Is there a complete gap above band 2 of a tetragonal lattice with space group P4/nnc?

An atom in the infinite continuum has H = −∇² + V with

V = −2 (sin x sin z + sin y sin z) + 2 (sin 2x cos y sin 2z − cos x sin 2y sin 2z).

The coordinates are the phases bᵢ·r of the cell's reciprocal basis, so ∇² = ∂x² + ∂y² + 0.75∂z², with energies in units of ħ²b₁²/2m. Reciprocal vectors G = (h, j, l) have integer entries, and |G|² = h² + j² + 0.75l². Bound Δ = min E₃(k) − max E₂(k), over the whole Brillouin zone of the primitive cell.

Bounds are rounded outwards (lower ones down, upper ones up), and squared distances are rounded up. Percentages and bounds on Δ come from the printed numbers, unless marked “before rounding” or “by slope”.

Term by term V ≥ −(2×2 + 2×2) = −8, and subdividing the cell proves V ≥ v = −4.01. Treated as separate oscillators (uncertified), the wells give Δ ≈ 2.0.

well at (in units of π) | per primitive cell | V | curvatures κ | quanta √(2κ) | lowest level
(1/2, 1/2, 1/2) | 2 | −4.00 | 2.00, 2.00, 3.00 | 2.00, 2.00, 2.45 | −0.78
(0.25, 1.12, 0.26) | 16 | −3.32 | 3.70, 9.11, 10.4 | 2.72, 4.27, 4.56 | 2.46

Symmetry and time reversal leave 1/16 of the zone, a polyhedron with corners Γ = (0, 0, 0), Z = (0, 0, 1/2), X = (1/2, 0, 0), R = (1/2, 0, 1/2), M = (1/2, 1/2, 0) and A = (1/2, 1/2, 1/2), where |k|² ≤ 11/16. Plane waves up to a cutoff give upper bounds. On the rest H(k) ≥ d(G) = (|G| − |k|max)² − 4.01. If every d exceeds 0.4, subtracting Σ V|G⟩⟨G|V/(d − 0.4) over them (Schur) gives a lower matrix, whose levels below 0.4 are lower bounds at every k. Where a coarse search puts the edges, the two matrices give:

G² up to | waves | least d | E₂ at Γ | E₃ at M
3 | 29 | (√4 − 0.829)² − 4.01 ≈ −2.6 | ≤ −0.82, no lower bound | ≤ 0.31, no lower bound
5.75 | 81 | (√6.75 − 0.829)² − 4.01 ≈ −0.9 | ≤ −1.10, no lower bound | ≤ 0.05, no lower bound
9.75 | 147 | (√10 − 0.829)² − 4.01 ≈ 1.4 | [−1.219, −1.124] | [−0.27, −0.02]
14.75 | 277 | (√15.75 − 0.829)² − 4.01 ≈ 5.8 | [−1.1443, −1.1420] | [−0.077, −0.057]
20 | 455 | (√20.75 − 0.829)² − 4.01 ≈ 9.9 | [−1.14347, −1.14260] | [−0.0639, −0.0613]

With 455 waves, the symmetry points and corners show that Δ ≤ −0.06 + 1.15 = 1.09:

k | levels for V = 0 | lower bands, roughly | E₂ | E₃
Γ | 0, 3/4 (×2) | −1.2 | [−1.15, −1.14] | [0.18, 0.19]
Z | 3/16 (×2), 19/16 (×8) | −1.2 | [−1.20, −1.18] | [0.28, 0.29]
X | 1/4 (×2), 1 (×4) | −1.2 | [−1.18, −1.17] | [0.06, 0.07]
R | 7/16 (×4) | −1.2 | [−1.18, −1.17] | [0.02, 0.03]
M | 1/2 (×4) | −1.2 | [−1.17, −1.16] | [−0.07, −0.06]
A | 11/16 (×8) | −1.2 | [−1.17, −1.16] | [0.07, 0.08]

In between, use that H(k) − |k|² is affine in k. Cut the domain into eight cells and freeze the two lowest states of each centre. Their top Ritz value is at least E₂ and convex in k, so the corners prove E₂ ≤ −1.01:

corners (worst 6 cells) | top Ritz value there
(1/4, 1/4, 1/4), Z, R, A | −1.12, −1.05, −1.09, −1.01
(1/4, 1/4, 1/4), X, R, A | −1.11, −1.05, −1.11, −1.02
Γ, Z, R, (1/4, 1/4, 1/4) | −1.02, −1.11, −1.03, −1.11
(1/4, 1/4, 1/4), X, M, A | −1.11, −1.04, −1.09, −1.03
Γ, X, (1/4, 0, 1/4), (1/4, 1/4, 1/4) | −1.05, −1.08, −1.14, −1.11
Γ, X, (1/4, 1/4, 0), (1/4, 1/4, 1/4) | −1.05, −1.08, −1.13, −1.11

For E₃, cut the domain afresh, and in each cell add to the lower matrix a large multiple of the projector on the centre's two lowest states. That has rank two, so the least eigenvalue μ is still at most E₃. For any point c, μ − |k − c|² is concave in k, so its least value at the corners bounds the whole cell. With rounded entries this gives E₃ ≥ −0.14:

corners (worst 6 cells) | μ there | c | squared distance to c | least difference
Γ, Z, R, (1/4, 1/4, 1/4) | 0.12, 0.23, −0.10, 0.05 | (0.38, 0, 0.38) | 0.26, 0.16, 0.03, 0.10 | −0.14
(1/4, 1/4, 0), (1/2, 1/4, 0), M, (1/4, 1/4, 1/4) | 0.02, −0.03, −0.13, 0.05 | M | 0.13, 0.07, 0, 0.18 | −0.13
(1/4, 1/4, 1/4), X, M, A | 0.04, 0.04, −0.11, 0.02 | (0.5, 0.4, 0.08) | 0.11, 0.17, 0.02, 0.15 | −0.13
Γ, X, R, (1/4, 1/4, 1/4) | 0.07, 0.02, −0.06, 0.03 | (0.32, 0, 0.32) | 0.18, 0.11, 0.06, 0.08 | −0.12
(1/4, 1/4, 1/4), X, R, A | 0.02, 0.05, 0.00, −0.03 | (0.5, 0.28, 0.32) | 0.07, 0.16, 0.11, 0.08 | −0.11
(1/4, 1/4, 1/4), Z, R, A | 0.05, 0.16, −0.02, −0.06 | (0.43, 0.29, 0.5) | 0.09, 0.27, 0.09, 0.05 | −0.11

Conversely, E₂ ≥ −1.14347 at Γ and E₃ ≤ −0.0613 at M, so Δ ≤ 1.08217. The slack is the distance to that, as a share of its size. Now bisect the worst cell repeatedly, each half keeping its parent's bound if that is better. Here the corner values and distances aren't rounded. For comparison, the last column uses only that √(E + 4.01) has slope at most 1 in k, with at least as many cells.

cells | max E₂ ≤ | min E₃ ≥ | Δ ≥ | slack | time | Δ ≥, by slope
3 + 3 | −0.92 | −0.22 | 0.70 | 35% | 0.6 s | −2.26
8 + 8 | −1.01 | −0.13 | 0.88 | 19% | 1.6 s | −1.46
40 + 40 | −1.103 | −0.066 | 1.037 | 4.2% | 8.1 s | −0.45
200 + 40 | −1.1388 | −0.0651 | 1.0737 | 0.78% | 14 s | 0.31
800 + 40 | −1.1426 | −0.0651 | 1.0775 | 0.43% | 36 s | 0.64

So 1.0775 ≤ Δ ≤ 1.08217, and the gap is complete. Before rounding, the cutoff's uncertainty in the two levels behind the upper bound makes up 72% of this interval. The cells that could still hold the edges are too spread out to locate them. The oscillator estimate is about 1.8 to 1.9 times the gap.

The same proof at other depths gives:

V scaled by | max E₂ | min E₃ | Δ
0.25 | [0.45, 0.46] | [0.46, 0.47] | [0.00, 0.02]
0.5 | [−0.02, 0.00] | [0.36, 0.37] | [0.36, 0.39]
0.75 | [−0.56, −0.55] | [0.18, 0.19] | [0.73, 0.75]
1 | [−1.14347, −1.1426] | [−0.0651, −0.0613] | [1.0775, 1.08217]